A ladder of bounds on the lowest ¹Σ⁺, ³Σ⁺ and ³Π levels of Li₃He⁹⁺ (line, R = 1 bohr)

Two electrons move in the continuum around fixed nuclei: Li(1), Li(2), Li(3) and He lie on a line in that order, with spacing R, where R = 1. In atomic units Ĥ = h₁ + h₂ + 1/r₁₂, with h = −∇²/2 − 3/r_Li(1) − 3/r_Li(2) − 3/r_Li(3) − 2/r_He. Energies omit the nuclear repulsion, 6/1 + 2·9/1 + 6/2 + 9/2 + 6/3 = 33.5. The point group is C∞v, of whose rotations about the z axis only multiples of 45° are used to sort the states. In each of the sectors ¹Σ⁺ (totally symmetric), ³Σ⁺ and ³Π (transforming like x), the levels are E₀ ≤ E₁ ≤ …, with each multiplet counted once. Enclose E₀.

Bounds are rounded outwards (lower ones and ρ down, upper ones up). Percentage gaps come from the printed numbers.

The simplest bound unites the centres. With the hydrogen-like g_A = −∇²/2 − 11/r_A, h = (3/11)g_Li(1) + (3/11)g_Li(2) + (3/11)g_Li(3) + (2/11)g_He, so dropping the repulsion and filling each g's shells gives at least −121 for singlets (1s²) and −75.625 for triplets (1s 2s). The states of h below −3.99 are counted by the eigenvalues above 1 of its Birman–Schwinger kernel. Expanding that in 1540 Sturmians, with a bound on the rest, shows that eigenvalue number 16 is at most 0.971, so there are only 15: 7×σ + 3×π + δ. Gaussian orbitals |i⟩ approximate those, and 2×π + 3×σ more allow for correlation. Bounds on their residuals prove h ≥ Σ eᵢ|i⟩⟨i| − 3.99(1 − P), where P projects on all 22. These are the main ones used below, with their radius about the centre of charge, their mean inverse distance from each kind of centre (which shows where they sit) and their e:

orbital | √⟨r²⟩ | ⟨1/r_Li(1)⟩ | ⟨1/r_Li(2)⟩ | ⟨1/r_Li(3)⟩ | ⟨1/r_He⟩ | e
1σ | 0.704 | 0.95 | 2.43 | 1.62 | 0.62 | −11.909
2σ | 0.985 | 1.21 | 1.38 | 2.18 | 0.81 | −10.473
3σ | 1.28 | 2.45 | 1.53 | 0.92 | 0.54 | −8.963
4σ | 1.60 | 0.48 | 0.73 | 1.23 | 2.14 | −6.848
1π | 1.1 | 0.72 | 1.12 | 0.97 | 0.57 | −6.599
2π | 1.5 | 0.77 | 0.82 | 0.87 | 0.65 | −5.354
3π | 1.9 | 0.67 | 0.72 | 0.67 | 0.63 | −4.162

¹Σ⁺ has 10·11/2 (σ⊗σ) + 5·6/2 (π⊗π) + 1·2/2 (δ⊗δ) = 71 configurations. ³Σ⁺ has 10·9/2 (σ⊗σ) + 5·4/2 (π⊗π) = 55 configurations. ³Π has 10·5 (σ⊗π) + 5·1 (π⊗δ) = 55 configurations. Without repulsion a configuration has its bare energy, the sum of its e. A state with an electron outside P is only known to lie above −11.909 − 3.99 = −15.899, a ceiling on every bound from these orbitals. Bazley's projection restores part of the repulsion: by Cauchy–Schwarz, 1/r₁₂ is at least the operator that is (Q r₁₂ Q)⁻¹ on a set Q of configurations and 0 elsewhere, so that replacement lowers every level.

Alone in Q, a configuration is lifted by 1/⟨r₁₂⟩, which is less than its true ⟨1/r₁₂⟩, while the others stay at their bare energies. The lowest few are:

sector | configuration | bare | ⟨r₁₂⟩ | bare + 1/⟨r₁₂⟩ | ⟨1/r₁₂⟩
¹Σ⁺ | (1σ)² | −11.909 − 11.909 = −23.818 | 0.8788 | −22.68 | 1.56
¹Σ⁺ | 1σ 2σ | −11.909 − 10.473 = −22.382 | 0.8312 | −21.18 | 1.65
¹Σ⁺ | (2σ)² | −10.473 − 10.473 = −20.946 | 1.212 | −20.12 | 1.31
¹Σ⁺ | 1σ 3σ | −11.909 − 8.963 = −20.872 | 1.211 | −20.05 | 1.32
³Σ⁺ | 1σ 2σ | −11.909 − 10.473 = −22.382 | 1.362 | −21.65 | 0.845
³Σ⁺ | 1σ 3σ | −11.909 − 8.963 = −20.872 | 1.315 | −20.11 | 0.875
³Σ⁺ | 2σ 3σ | −10.473 − 8.963 = −19.436 | 1.748 | −18.86 | 0.717
³Σ⁺ | 1σ 4σ | −11.909 − 6.848 = −18.757 | 1.706 | −18.17 | 0.706
³Π | 1σ 1π | −11.909 − 6.599 = −18.508 | 1.273 | −17.72 | 0.921
³Π | 1σ 2π | −11.909 − 5.354 = −17.263 | 1.514 | −16.60 | 0.778
³Π | 2σ 1π | −10.473 − 6.599 = −17.072 | 1.387 | −16.35 | 0.849
³Π | 1σ 3π | −11.909 − 4.162 = −16.071 | 1.859 | −15.53 | 0.660

With Q made of all configurations of the lowest orbitals (14 s in all), each sector's first two levels are bounded as follows:

orbitals | size of Q in ¹Σ⁺ | E₀ ≥ | E₁ ≥ | size of Q in ³Σ⁺ | E₀ ≥ | E₁ ≥ | size of Q in ³Π | E₀ ≥ | E₁ ≥
1 | 1 | −22.681 | −22.382 | 0 | −22.382 | −20.872 | 0 | −18.508 | −17.263
2 | 3 | −22.627 | −21.173 | 1 | −21.648 | −20.872 | 0 | −18.508 | −17.263
3 | 6 | −22.580 | −21.143 | 3 | −21.613 | −20.097 | 0 | −18.508 | −17.263
4 | 10 | −22.573 | −21.105 | 6 | −21.600 | −20.085 | 0 | −18.508 | −17.263
7 | 16 | −22.549 | −21.090 | 10 | −21.599 | −20.083 | 5 | −17.708 | −17.263
15 | 35 | −22.538 | −21.068 | 24 | −21.588 | −20.064 | 24 | −17.676 | −16.600
18 | 47 | −22.520 | −21.044 | 34 | −21.583 | −20.057 | 36 | −17.655 | −16.599
22 | 71 | −22.499 | −21.022 | 55 | −21.578 | −20.050 | 55 | −17.646 | −16.573

For a normalized ψ of K symmetrized correlated Gaussians, λ = ⟨Ĥ⟩ is an upper bound and r = (Ĥ − λ)ψ is the residual. If λ < ρ ≤ E₁, then (Ĥ − E₀)(Ĥ − ρ) ≥ 0, which gives Temple's E₀ ≥ λ − ‖r‖²/(ρ − λ). Even with half its kinetic energy, h is certified to stay above −18.4. So with T the electrons' kinetic energy and any s > 0, Ĥ + c ≥ (T + s)/2 for c = 36.8 + s/2. Dividing the product by Ĥ + c discounts the residual's short wavelengths, and gives the weighted bound E₀ ≥ λ − μ(ρ + c)/(ρ − λ) for a certified μ ≥ 2⟨r|(T + s)⁻¹|r⟩. Both norms are rounded up far enough to cover the rounding of λ.

¹Σ⁺ has ρ = −21.022, s = 5 and c = 39.3:

K | λ | ‖r‖² | μ | Temple's bound | weighted bound | seconds
4 | −21.883 | 44.3 | 0.751 | −73.4 | −37.826 | 0.09
8 | −22.190 | 35.9 | 0.376 | −53.0 | −28.075 | 0.2
16 | −22.339 | 28.1 | 0.150 | −43.7 | −24.421 | 0.3
32 | −22.393 | 14.9 | 0.0401 | −33.3 | −22.928 | 0.7
64 | −22.4082 | 7.27 | 0.00706 | −27.66 | −22.5013 | 1.9
128 | −22.4107 | 3.39 | 0.000788 | −24.86 | −22.4211 | 7.6
256 | −22.411001 | 1.38 | 7.25×10⁻⁵ | −23.405 | −22.411956 | 28

In the last row ρ − λ = 1.389001, so the weighted bound subtracts 7.25×10⁻⁵·18.278/1.389001 ≤ 0.000955.

³Σ⁺ has ρ = −20.05, s = 5 and c = 39.3:

K | λ | ‖r‖² | μ | Temple's bound | weighted bound | seconds
4 | −21.064 | 49.6 | 0.741 | −70.0 | −35.132 | 0.06
8 | −21.334 | 38.2 | 0.372 | −51.1 | −26.912 | 0.1
16 | −21.484 | 29.0 | 0.139 | −41.8 | −23.350 | 0.3
32 | −21.537 | 16.5 | 0.0309 | −32.7 | −21.938 | 0.8
64 | −21.5487 | 7.20 | 0.00534 | −26.36 | −21.6173 | 2.7
128 | −21.55052 | 2.73 | 0.000602 | −23.37 | −21.55825 | 8.4
256 | −21.550721 | 1.32 | 6.05×10⁻⁵ | −22.431 | −21.551498 | 29

In the last row ρ − λ = 1.500721, so the weighted bound subtracts 6.05×10⁻⁵·19.25/1.500721 ≤ 0.000777.

³Π has ρ = −16.573, s = 10 and c = 41.8 (its Gaussians also reach ³Φ, which Bazley's bound puts above −15.899):

K | λ | ‖r‖² | μ | Temple's bound | weighted bound | seconds
4 | −17.298 | 22.5 | 0.322 | −48.4 | −28.503 | 0.1
8 | −17.479 | 19.7 | 0.183 | −39.3 | −22.575 | 0.3
16 | −17.573 | 12.0 | 0.0633 | −29.6 | −19.170 | 0.9
32 | −17.605 | 8.01 | 0.0184 | −25.37 | −18.055 | 1.9
64 | −17.6137 | 3.60 | 0.00365 | −21.08 | −17.7022 | 4.0
128 | −17.6151 | 1.95 | 0.000788 | −19.49 | −17.6342 | 14
256 | −17.61543 | 0.750 | 0.000154 | −18.335 | −17.61916 | 51

In the last row ρ − λ = 1.04243, so the weighted bound subtracts 0.000154·25.227/1.04243 ≤ 0.00373.

Here are the lower bounds together. In brackets is each one's gap to the best upper bound, relative to the ionization energy (the ion's ground energy, from a separate trial function, less this level's upper bound: −11.904 + 22.411 = 10.507 for ¹Σ⁺, −11.904 + 21.550 = 9.646 for ³Σ⁺, −11.904 + 17.615 = 5.711 for ³Π).

method | ¹Σ⁺ | ³Σ⁺ | ³Π
united centres | −121 (938%) | −75.625 (561%) | −75.625 (1016%)
bare | −23.818 (13%) | −22.382 (8.6%) | −18.508 (16%)
Bazley, one configuration | −22.681 (2.6%) | −21.648 (1.0%) | −17.723 (1.9%)
Bazley, 22 orbitals | −22.499 (0.84%) | −21.578 (0.28%) | −17.646 (0.54%)
Temple | −23.405 (9.5%) | −22.431 (9.1%) | −18.335 (13%)
weighted | −22.411956 (0.0091%) | −21.551498 (0.0081%) | −17.61916 (0.065%)
E₀ ∈ | [−22.411956, −22.411001] | [−21.551498, −21.550721] | [−17.61916, −17.61543]

³Σ⁺ − ¹Σ⁺ is in [0.859503, 0.861235], and the first row whose bound on ³Σ⁺ proves that order is "bare". ³Π − ¹Σ⁺ is in [4.791841, 4.796526], and the first row whose bound on ³Π proves that order is "bare". Adding 33.5 for the centres puts ¹Σ⁺ above 11.088, at least 20.088 above separated ground-state Li²⁺ + Li²⁺ + Li³⁺ + He²⁺ (−9/2 − 9/2 = −9). Adding 33.5 for the centres puts ³Σ⁺ above 11.948, at least 20.948 above separated ground-state Li²⁺ + Li²⁺ + Li³⁺ + He²⁺. The lowest triplet is ³Σ⁺, as the same methods give ³Π ≥ −17.61916 and at least −15.899 in every other sector. The last trial functions have these means, which are not bounds (Σ runs over the electrons, and equivalent centres are averaged):

state | kinetic energy | r₁₂ | 1/r₁₂ | Σ1/r_Li(1) | Σ1/r_Li(2) | Σ1/r_Li(3) | Σ1/r_He
¹Σ⁺ | 8.172 | 1.06 | 1.243 | 1.977 | 4.325 | 3.430 | 1.316
³Σ⁺ | 9.484 | 1.45 | 0.792 | 2.300 | 3.608 | 3.737 | 1.447
³Π | 6.869 | 1.37 | 0.852 | 1.675 | 3.399 | 2.569 | 1.202